A one-dimensional cluster A₂BC with contact forces

The real line holds two bosons A of mass 2, one particle B of mass 2 and one particle C of mass 1. H = Σpᵢ²/2mᵢ + Σgᵢⱼδ(xᵢ − xⱼ) over six pairs (ħ = 1), where g(AA) = −1, g(AB) = −3, g(AC) = −1 and g(BC) = −1. Is A₂BC stable, and where is the bottom E of its spectrum?

Decimal bounds, including those on the margin of stability, are rounded outwards (lower ones down, upper ones up). Percentages come from the printed bounds.

A pair of reduced mass μ has the cusp exp(−κ|x|), with κ = −μg: κ(AA) = 1 × 1 = 1, κ(AB) = 3 × 1 = 3, κ(AC) = 1 × 2/3 = 2/3 and κ(BC) = 1 × 2/3 = 2/3. So A₂ is bound at −½ × 1 × 1 = −1/2, AB is bound at −½ × 3 × 3 = −9/2, AC is bound at −½ × 2/3 × 1 = −1/3 and BC is bound at −½ × 2/3 × 1 = −1/3.

Hall–Post: the internal kinetic energy is the sum of the pairs' relative ones with weights (mᵢ + mⱼ)/7, and each weight divides that pair's energy. That gives E ≥ −(1/2)/(4/7) − 2 × (9/2)/(4/7) − 2 × (1/3)/(3/7) − (1/3)/(3/7) = −455/24 ≥ −18.9584.

Barta: E is at least the least Hψ/ψ of any positive ψ. The product ψ of the six cusps cancels every δ, and decays in each gap at the rate a = Σκ of the pairs spanning it. With vᵢ = −∂ᵢ ln ψ/mᵢ, the six orderings up to reflection have
ordering | a | v | Hψ/ψ = −Σ½mv² | probability
AABC | 14/3, 22/3, 2 | −7/3, −4/3, 8/3, 2 | −49/9 − 16/9 − 64/9 − 2 = −49/3 | 280/1299
AACB | 14/3, 22/3, 20/3 | −7/3, −4/3, 2/3, 10/3 | −49/9 − 16/9 − 2/9 − 100/9 = −167/9 | 28/433
ABAC | 14/3, 16/3, 2 | −7/3, −1/3, 5/3, 2 | −49/9 − 1/9 − 25/9 − 2 = −31/3 | 385/1299
ABCA | 14/3, 16/3, 14/3 | −7/3, −1/3, 2/3, 7/3 | −49/9 − 1/9 − 2/9 − 49/9 = −101/9 | 55/433
ACAB | 14/3, 16/3, 20/3 | −7/3, −2/3, −2/3, 10/3 | −49/9 − 2/9 − 4/9 − 100/9 = −155/9 | 77/866
BAAC | 20/3, 16/3, 2 | −10/3, 2/3, 5/3, 2 | −100/9 − 4/9 − 25/9 − 2 = −49/3 | 539/2598
The least value, in AACB, proves E ≥ −167/9 ≥ −18.5556. The probabilities go as 1/Πa, and averaging gives E ≤ −18353/1299 ≤ −14.1285.

The v need not be a gradient. Squaring ∂ᵢ + mᵢvᵢ proves E ≥ −max Σ½mv² whenever the separation speeds of two neighbours, before and after their exchange, add up to at least −2g: 2 for AA, 6 for AB, 2 for AC and 2 for BC. The optimum rounds to this, with v reversed and negated in mirror images.
ordering | v | Σ½mv²
AABC | −2.22, −1.22, 2.39, 2.09 | 14.31295
AACB | −2.11, −1.11, 0.61, 2.91 | 14.33835
ABAC | −2.76, −0.39, 2, 2.28 | 14.3689
ABCA | −2.75, −0.19, 0.81, 2.53 | 14.32755
ACAB | −2.21, −0.72, −0.44, 3 | 14.3369
BAAC | −3.09, 0.54, 1.54, 2.05 | 14.31255
In ABAC, for instance, AB has 2.37 + 3.63 = 6 with BAAC, BA has 2.39 + 3.61 = 6 with AABC and AC has 0.28 + 1.72 = 2 with ABCA. Hence E ≥ −14.3689.

For an upper bound, let the rate in a gap depend freely on the two groups that it separates: a = 4.9 for A–ABC, 6.3 for B–A₂C, 2.1 for C–A₂B, 7.1 for A₂–BC and 5.6 for AB–AC.
ordering | probability, rounded to sum to 1 | v | Σ½mv² | contacts Σga
AABC | 0.2196 | −2.45, −1.1, 2.5, 2.1 | 15.67 | −4.9 − 21.3 − 2.1 = −28.3
AACB | 0.0732 | −2.45, −1.1, 0.8, 3.15 | 17.46 | −4.9 − 7.1 − 6.3 = −18.3
ABAC | 0.2785 | −2.45, −0.35, 1.75, 2.1 | 11.39 | −14.7 − 16.8 − 2.1 = −33.6
ABCA | 0.1193 | −2.45, −0.35, 0.7, 2.45 | 12.37 | −14.7 − 5.6 − 4.9 = −25.2
ACAB | 0.0928 | −2.45, −0.7, −0.35, 3.15 | 16.29 | −4.9 − 5.6 − 18.9 = −29.4
BAAC | 0.2166 | −3.15, 0.35, 1.75, 2.1 | 15.31 | −18.9 − 5.6 − 2.1 = −26.6
The unrounded entries give E ≤ −14.2117, and sums of 3, 8 and 24 such functions, with identical particles told apart and then symmetrized, give −14.2367, −14.2523 and −14.2561 (1.1 s).

Against E ≤ −14.2561, relative gaps are 33% for Hall–Post, 30% for Barta and 0.54% for the unrounded v, whose bound is −14.3331 (20 ms). Uncertified, the optimum's multipliers (and the trial state) give probability 0.250 (0.270) to ABAC, 0.229 (0.223) to AABC and 0.223 (0.216) to BAAC, the trial state's three likeliest orderings, while ⟨δ⟩ is 2.50 (2.59) for AA, 3.57 (3.53) for AB, 1.56 (1.57) for AC and 1.62 (1.61) for BC.

The same bound on the fragments gives thresholds of at least −11.6392 for C + A₂B, at least −5.7933 for A + ABC, −29/6 for AB + AC, at least −1.5496 for B + A₂C and −5/6 for A₂ + BC. So A₂BC is stable, by at least 2.6169, or about 18% of |E|.